A one-dimensional mixture of three Bose gases with contact repulsion

Spinless particles fill an infinite line, with ħ = 1, total density 1 and pair potentials λc δ(x − x′). We bound the ground-state energy per particle, E, at λ = 0.02, 0.2, 1 and 10.

Species | Density | Mass | c with A | c with B | c with C
A (boson) | 0.5 | 1 | 6 | 2 | 0
B (boson) | 0.3 | 1 | 2 | 3 | 2
C (boson) | 0.2 | 1 | 0 | 2 | 4

Bounds on E and e(γ) are rounded outwards (lower ones down, upper ones up). Gaps come from the printed numbers.

A Lieb–Liniger gas of density n, inverse mass μ and coupling g has the energy density μn³e(γ)/2, with γ = g/(μn). Here e rises from γ at weak coupling to π²/3, and is enclosed from its integral equation, at the unrounded γ. The lowest state of any symmetry is bosonic, so this is a lower bound for any set of species that share μ and g. Split H into such pieces, where the μ's of those that hold a species add to at most its 1/mass, and the g's of those that hold a pair to at most its λc. The pieces' energies add to a lower bound.

λ | Piece | n | μ | g | γ | e(γ) ≥ | Energy
0.02 | AB | 0.8 | 0.46 | 0.04 | 0.109 | 0.09425 | 0.011099
0.02 | BC | 0.5 | 0.49 | 0.02 | 0.0816 | 0.07216 | 0.002210
0.02 | A | 0.5 | 0.54 | 0.08 | 0.296 | 0.2334 | 0.007877
0.02 | C | 0.2 | 0.51 | 0.06 | 0.588 | 0.4189 | 0.000855
So E ≥ 0.02204. Unused coupling: BC 0.02.
0.2 | AB | 0.8 | 0.49 | 0.4 | 1.02 | 0.6490 | 0.08141
0.2 | BC | 0.5 | 0.51 | 0.2 | 0.784 | 0.5287 | 0.01685
0.2 | A | 0.5 | 0.51 | 0.8 | 3.14 | 1.387 | 0.04421
0.2 | C | 0.2 | 0.49 | 0.6 | 6.12 | 1.934 | 0.00379
So E ≥ 0.1462. Unused coupling: BC 0.2.
1 | AB | 0.8 | 0.62 | 2 | 4.03 | 1.591 | 0.2525
1 | BC | 0.5 | 0.379 | 1 | 5.28 | 1.813 | 0.0429
1 | A | 0.5 | 0.38 | 4 | 21.1 | 2.748 | 0.0653
1 | C | 0.2 | 0.621 | 3 | 24.2 | 2.809 | 0.0070
So E ≥ 0.367. Unused coupling: BC 1.
10 | AB | 0.8 | 1 | 20 | 25.0 | 2.823 | 0.7227
10 | C | 0.2 | 1 | 40 | 200 | 3.225 | 0.0129
So E ≥ 0.735. Unused coupling: AA 40, BB 10, BC 20.

From above, a group of species shares one Lieb–Liniger wavefunction, with μ averaged over its particles and g over its pairs. Groups that overlap are independent, and add the mean field λc n n′ for each two of their species. Separate domains divide the line; n is then the density inside one, and its energy is weighted by its share.

λ | Group | Domain (share) | n | μ | g | γ | e(γ) ≤ | Energy
0.02 | A | 1 (1) | 0.5 | 1 | 0.12 | 0.240 | 0.19382 | 0.012114
0.02 | BC | 1 (1) | 0.5 | 1 | 0.0536 | 0.107 | 0.093052 | 0.005816
Mean field adds 0.006000, so E ≤ 0.02393.
0.2 | A | 1 (1) | 0.5 | 1 | 1.2 | 2.40 | 1.1815 | 0.07384
0.2 | BC | 1 (1) | 0.5 | 1 | 0.536 | 1.07 | 0.67393 | 0.04212
Mean field adds 0.06000, so E ≤ 0.1760.
1 | A | 1 (0.67) | 50/67 | 1 | 6 | 8.04 | 2.151 | 0.2995
1 | C | 1 (0.67) | 20/67 | 1 | 4 | 13.4 | 2.505 | 0.0223
1 | B | 2 (0.33) | 10/11 | 1 | 3 | 3.30 | 1.428 | 0.1770
So E ≤ 0.499.
10 | A | 1 (0.64) | 25/32 | 1 | 60 | 76.8 | 3.126 | 0.4770
10 | C | 1 (0.64) | 5/16 | 1 | 40 | 128 | 3.190 | 0.0312
10 | B | 2 (0.36) | 5/6 | 1 | 30 | 36.0 | 2.954 | 0.3077
So E ≤ 0.816.

Method | λ = 0.02 | λ = 0.2 | λ = 1 | λ = 10
E ≥, pieces of one species (0.2 s per λ) | 0.01554 | 0.0943 | 0.194 | 0.254
E ≥, pieces of up to two species (0.05 s) | 0.02204 | 0.1462 | 0.367 | 0.735
E ≥, pieces of up to three species (0.05 s) | 0.02204 | 0.1462 | 0.367 | 0.735
E ≤, all independent | 0.02395 | 0.1784 | 0.615 | 4.455
E ≤, one group | 0.02504 | 0.1994 | 0.645 | 1.433
E ≤, all apart | 0.04014 | 0.2951 | 0.831 | 1.503
E ≤, best grouping | 0.02393 | 0.1760 | 0.499 | 0.816
best gap/upper bound | 7.9% | 17% | 26% | 9.9%